Free energy of the three-state Potts ferromagnet on the checkerboard lattice with two types of bond

The infinite checkerboard lattice has sites A and B in each cell (x,y). With a bare letter meaning cell 0, the bonds of type 1 are the translates of A–A(1,0), A–B, A–B(1,0), A–B(0,−1) and A–B(1,−1); those of type 2 are the translates of B–B(0,1). Each site has one of the colours a, b, c, and δᵢⱼ is 1 for equal colours and 0 otherwise. The Boltzmann weight has a factor (5/3)^δᵢⱼ for each bond of type 1 and (3/2)^δᵢⱼ for each bond of type 2. Z sums these weights on a box of N sites with free boundaries. Bound p = lim (ln Z)/N, which is −βf per site.

Bounds are rounded outwards (lower ones down, upper ones up). Gaps and percentages come from the printed numbers.

Give the states a, b, c independent probabilities (1/10, 4/5, 1/10) on A; (1/9, 7/9, 1/9) on B. By Gibbs–Bogoliubov, p is at least any state's entropy plus its mean log weight, here 0.6614 + 1.6189 ln(5/3) + (17/54) ln(3/2), so p ≥ 1.6160.

Order the sites by y, then x, then letter, and write the weight as a product of one factor W per site, which depends on that site and on a few earlier ones, its shield. Summing over the last site turns its W into a number R(shield), and so on backwards, so each site multiplies Z by between min R and max R. Moving a positive factor from some sites in one W to their translates in another leaves p unchanged, and can make R more even. Each site is numbered 0, and its shield 1, 2, … is the first k of its list.
A: A(−1,0), B(1,−1), B(0,−1), B(2,−1), B(−1,0), B(3,−1), B(−2,0), B(4,−1)
B: A, A(−1,0), B(0,−1), B(−1,0), B(−2,0), B(1,−1), B(2,−1), B(−3,0)
Shield states are listed up to permuting the colours.

With nothing moved, only the sites that interact with site 0 matter.
A: W = (5/3)^(δ₀₁ + δ₀₂ + δ₀₃), so R(aaa) = 125/27 + 2 = 179/27, R(aab) = R(aba) = R(abb) = 25/9 + 5/3 + 1 = 49/9, R(abc) = 3×5/3 = 5.
B: W = (5/3)^(δ₀₁ + δ₀₂) · (3/2)^δ₀₃, so R(aaa) = 25/6 + 2 = 37/6, R(aab) = 25/9 + 3/2 + 1 = 95/18, R(aba) = R(abb) = 5/2 + 5/3 + 1 = 31/6, R(abc) = 2×5/3 + 3/2 = 29/6.
Hence 5 × 29/6 ≤ e^(2p) ≤ 179/27 × 37/6, and 1.592 ≤ p ≤ 1.856.

At k = 3, move factors from 1,3 of A to 0,2 of A; 1,2 of B to 0,1 of A; 1,3 of B to 0,3 of A and 2,3 of B to 0,2 of A.
A: W = (5/3)^(δ₀₁ + δ₀₂ + δ₀₃) · (9/8)^(δ₀₂ − δ₁₃) · (10/9)^δ₀₁ · (13/12)^(δ₀₂ + δ₀₃), so R(aaa) = 6.037 + 2×0.889 = 7.815, R(aab) = 3.7616 + 1.8056 + 1 ≈ 6.567, R(aba) = 2.972 + 1.806 + 0.889 = 5.667, R(abb) = 1.8519 + 3.6675 + 1 ≈ 6.519, R(abc) = 1.852 + 2.031 + 1.806 = 5.689.
B: W = (5/3)^(δ₀₁ + δ₀₂) · (3/2)^δ₀₃ · (9/10)^δ₁₂ · (12/13)^(δ₁₃ + δ₂₃), so R(aaa) = 540/169 + 2×648/845 = 3996/845, R(aab) = 5/2 + 27/20 + 9/10 = 19/4, R(aba) = R(abb) = 30/13 + 20/13 + 12/13 = 62/13, R(abc) = 2×5/3 + 3/2 = 29/6.
Hence, rounding outwards, 5.666 × 3996/845 ≤ e^(2p) ≤ 7.815 × 29/6, and 1.644 ≤ p ≤ 1.816.

At k = 4, move factors from 1,2 of A to 0,4 of A; 1,3 of A to 0,2 of A; 2,3 of A to 0,4 of B; 1,2 of B to 0,1 of A; 1,3 of B to 0,3 of A and 2,3 of B to 0,2 of A.
A: W = (5/3)^(δ₀₁ + δ₀₂ + δ₀₃) · (7/6)^(δ₀₄ − δ₁₂ − δ₂₃) · (8/7)^(δ₀₂ − δ₁₃) · (11/10)^δ₀₁ · (13/12)^(δ₀₂ + δ₀₃), so R(aaaa) = 5.123 + 2×0.643 = 6.409, R(aaab) = 5.784, R(aaba) = 6.188, R(aabb) = 5.905, R(aabc) = 5.790, R(abaa) = 6.060, R(abab) = 5.878, R(abac) = 2.896 + 1.806 + 1.021 = 5.723, R(abba) = 5.884, R(abbb) = 6.154, R(abbc) = 5.765, R(abca) = 6.008, R(abcb) = 6.046, R(abcc) = 6.003.
B: W = (5/3)^(δ₀₁ + δ₀₂) · (3/2)^δ₀₃ · (7/6)^δ₀₄ · (10/11)^δ₁₂ · (12/13)^(δ₁₃ + δ₂₃), so R(aaaa) = 3.765 + 2×0.775 = 5.315, R(aaab) = 3.2275 + 0.9037 + 0.7746 ≈ 4.906, R(aaba) = 5.219, R(aabb) = 5.025, R(aabc) = 4.949, R(abaa) = R(abbb) = 5.154, R(abab) = R(abba) = 5.026, R(abac) = R(abbc) = 4.923, R(abca) = R(abcb) = 5.111, R(abcc) = 5.083.
Hence, rounding outwards, 5.722 × 4.905 ≤ e^(2p) ≤ 6.409 × 5.315, and 1.667 ≤ p ≤ 1.765.

Next, arbitrary moved factors are optimized for each side separately, the lower one by a local search. The upper bound is then the Markov entropy decomposition, which replaces the entropy per site by that of a site given its shield. Gaps are relative to Δ = p − 1.5919, the gain over uniformly random states, which is 0.116 at the midpoint of the best bounds.
k | shield states | p ≥ | p ≤ | gap/Δ | time
3 | 10 | 1.653 | 1.784 | 113% | 0.1 s
4 | 28 | 1.686 | 1.738 | 45% | 0.2 s
5 | 82 | 1.691 | 1.733 | 36% | 0.3 s
6 | 244 | 1.699 | 1.719 | 17% | 0.6 s
7 | 730 | 1.703 | 1.714 | 9.5% | 5 s
8 | 2,188 | 1.7048 | 1.7116 | 5.9% | 21 s

Adding B(2,−1) for A and B(−1,0) for B at k = 4 divides the gap by 2.5, while adding B(−1,0) for A and B(−2,0) for B at k = 5 removes 19% of it. The Bethe approximation, 1.6774, lies 24% of Δ below the best lower bound. At k = 6, the upper bound is 1.856 with nothing moved, no better with one-site factors, 1.725 with pairs, 1.720 with triples and 1.719 with four-site factors, as with all factors.

The local distribution that attains the k = 8 upper bound has, uncertified, ⟨δᵢⱼ⟩ = 0.553 on type 1 and ⟨δᵢⱼ⟩ = 0.521 on type 2, against 0.648 and 0.630 in the product state. With the weight (3/2)^(δᵢⱼ) changed to w^(δᵢⱼ), w = 9/8 gives p ≤ 1.6429 and w = 2 gives p ≤ 1.7932. As p is convex in ln w, with slope (1/2)⟨δᵢⱼ⟩ on type 2, chords to p ≥ 1.7048 prove 0.43 ≤ ⟨δᵢⱼ⟩ ≤ 0.62, averaged over bonds of type 2.